How much do the electrons of U⁶²⁺ repel?

U⁶²⁺ (zinc-like uranium) has 30 electrons and a fixed nucleus, with H = Σᵢ(−½∇ᵢ² − 92/rᵢ) + W (continuum, nonrelativistic, atomic units), where W sums 1/rᵢⱼ over 435 pairs. Bound ⟨W⟩ and ⟨Σ1/rᵢ⟩ in an exact ground state, of energy E.

Bounds are rounded outwards (lower ones down, upper ones up). The gap and percentages come from the printed numbers.

The Hartree–Fock determinant [Ar] 3d¹⁰ 4s² ¹S gives E ≤ −22407. So for any number t, a lower bound L on H + tW gives, in the ground state, t⟨W⟩ ≥ L − E ≥ L + 22407. Smearing the 30 electrons to Gaussians of width s lowers their repulsion, and their difference from a screening charge (charges q shaped like exp(−r²/a²)) has a positive Coulomb energy. Dropping that square gives Onsager's inequality W ≥ Σᵢu(rᵢ) − D, with u(r) = maxₛ[Σq erf(r/√(a² + s²))/r − 1/(√(2π)s)] and D = ΣΣqq′/√(π(a² + a′²)). That leaves independent electrons, whose lowest levels we add up. At t = 0, (q, a) = (1.7, 0.016), (5.3, 0.044), (16, 0.11), (7, 0.22) gives D ≤ 3406.24 (the unrounded sum of self-energies near 72.1, 255, 928, 88.9 and cross terms near 217, 276, 60.9, 808, 187, 514). At a few radii, with one term for each Gaussian and the smeared electron's self-energy last, adding the terms as rounded:

r | best s | u(r) | screened charge 92 − ru
0.01 | 0.011 | 91 + 130 + 163 + 36 − 36 = 384 | 88.2
0.02 | 0.014 | 69 + 122 + 161 + 36 − 28 = 360 | 84.8
0.05 | 0.023 | 33.6 + 89.6 + 150.7 + 35.1 − 17.3 = 291.7 | 77.4
0.1 | 0.037 | 17.0 + 52.3 + 124.3 + 33.2 − 10.8 = 216.0 | 70.4
0.2 | 0.071 | 8.5 + 26.5 + 77.5 + 27.3 − 5.6 = 134.2 | 65.2
0.5 | 0.21 | 3.40 + 10.59 + 31.91 + 13.72 − 1.90 = 57.72 | 63.1

Lower bounds on the filled levels of −½∇² − 92/r + u are 1s² −3864.60, 2s² −790.23, 2p⁶ −771.74, 3s² −296.14, 3p⁶ −287.28, 3d¹⁰ −270.71, 4s² −152.25, so E ≥ −19267.66 − 3406.24 ≥ −22674. That gap, 267 or 1.2% of the upper bound's size, gets divided by t, so t can't be small, while a large t distorts the atom.

The ground state's kinetic energy is |E| (virial theorem), so rescaling it gives the sharper 2|E| − t⟨W⟩ ≤ 2√(|E||L|). As |E| − √(|E||L|) grows with |E| here, 22407 may stand for |E|. The table shows both versions.

t | L | ⟨W⟩, plain | ⟨W⟩, rescaled
−1 | −25921 | ≤ 3514 | ≤ 3387
−0.95 | −25750 | ≤ 3519 | ≤ 3397
−0.7 | −24905 | ≤ 3569 | ≤ 3475
−0.5 | −24248 | ≤ 3682 | ≤ 3610
−0.2 | −23291 | ≤ 4420 | ≤ 4378
0.2 | −22074 | ≥ 1665 | ≥ 1671
0.5 | −21205 | ≥ 2404 | ≥ 2437
0.7 | −20647 | ≥ 2514 | ≥ 2565
1 | −19843 | ≥ 2564 | ≥ 2641
1.5 | −18594 | ≥ 2542 | ≥ 2660
2 | −17467 | ≥ 2470 | ≥ 2623

At t = −1, the repulsion is gone, and L = −92²(2/2 + 8/8 + 18/18 + 2/32). Hence ⟨W⟩ ≤ 2(22407 − √(22407 × 25921))/(−1) ≤ 3387.

At t = 1.5, with u and D multiplied by 2.5, (q, a) = (1.9, 0.017), (6.2, 0.051), (15.3, 0.15), (6.6, 0.33) gives 2.5D ≤ 6740.62 (the unrounded sum of self-energies near 212, 752, 1556, 132 and cross terms near 618, 543, 107, 1689, 346, 786) and, per electron, the lower bounds 1s² −3438.66, 2s² −485.10, 2p⁶ −447.36, 3s² −97.76, 3p⁶ −83.34, 3d¹⁰ −56.34, 4s² −31.01, so H + tW ≥ −11852.66 − 6740.62 ≥ −18594. Hence ⟨W⟩ ≥ 2(22407 − √(22407 × 18594))/1.5 ≥ 2660.

So 2660 ≤ ⟨W⟩ ≤ 3387, around the determinant's 3278. The width is 22% of that value and 2.7 times the energy gap, and rescaling removed 23% of the plain interval. The virial theorem also gives 92⟨Σ1/rᵢ⟩ = ⟨W⟩ + 2|E|, so ⟨Σ1/rᵢ⟩ is between (2660 + 44814)/92 ≥ 516.0 and (3387 + 45348)/92 ≤ 529.8. The determinant has 2 × 91.45 + 2 × 21.76 + 6 × 21.78 + 2 × 8.79 + 6 × 8.73 + 10 × 8.65 + 2 × 4.56 ≈ 522.7, subshell by subshell. The ratio of repulsion to nuclear attraction, ⟨W⟩/(⟨W⟩ + 2|E|), lies between 0.055 and 0.071.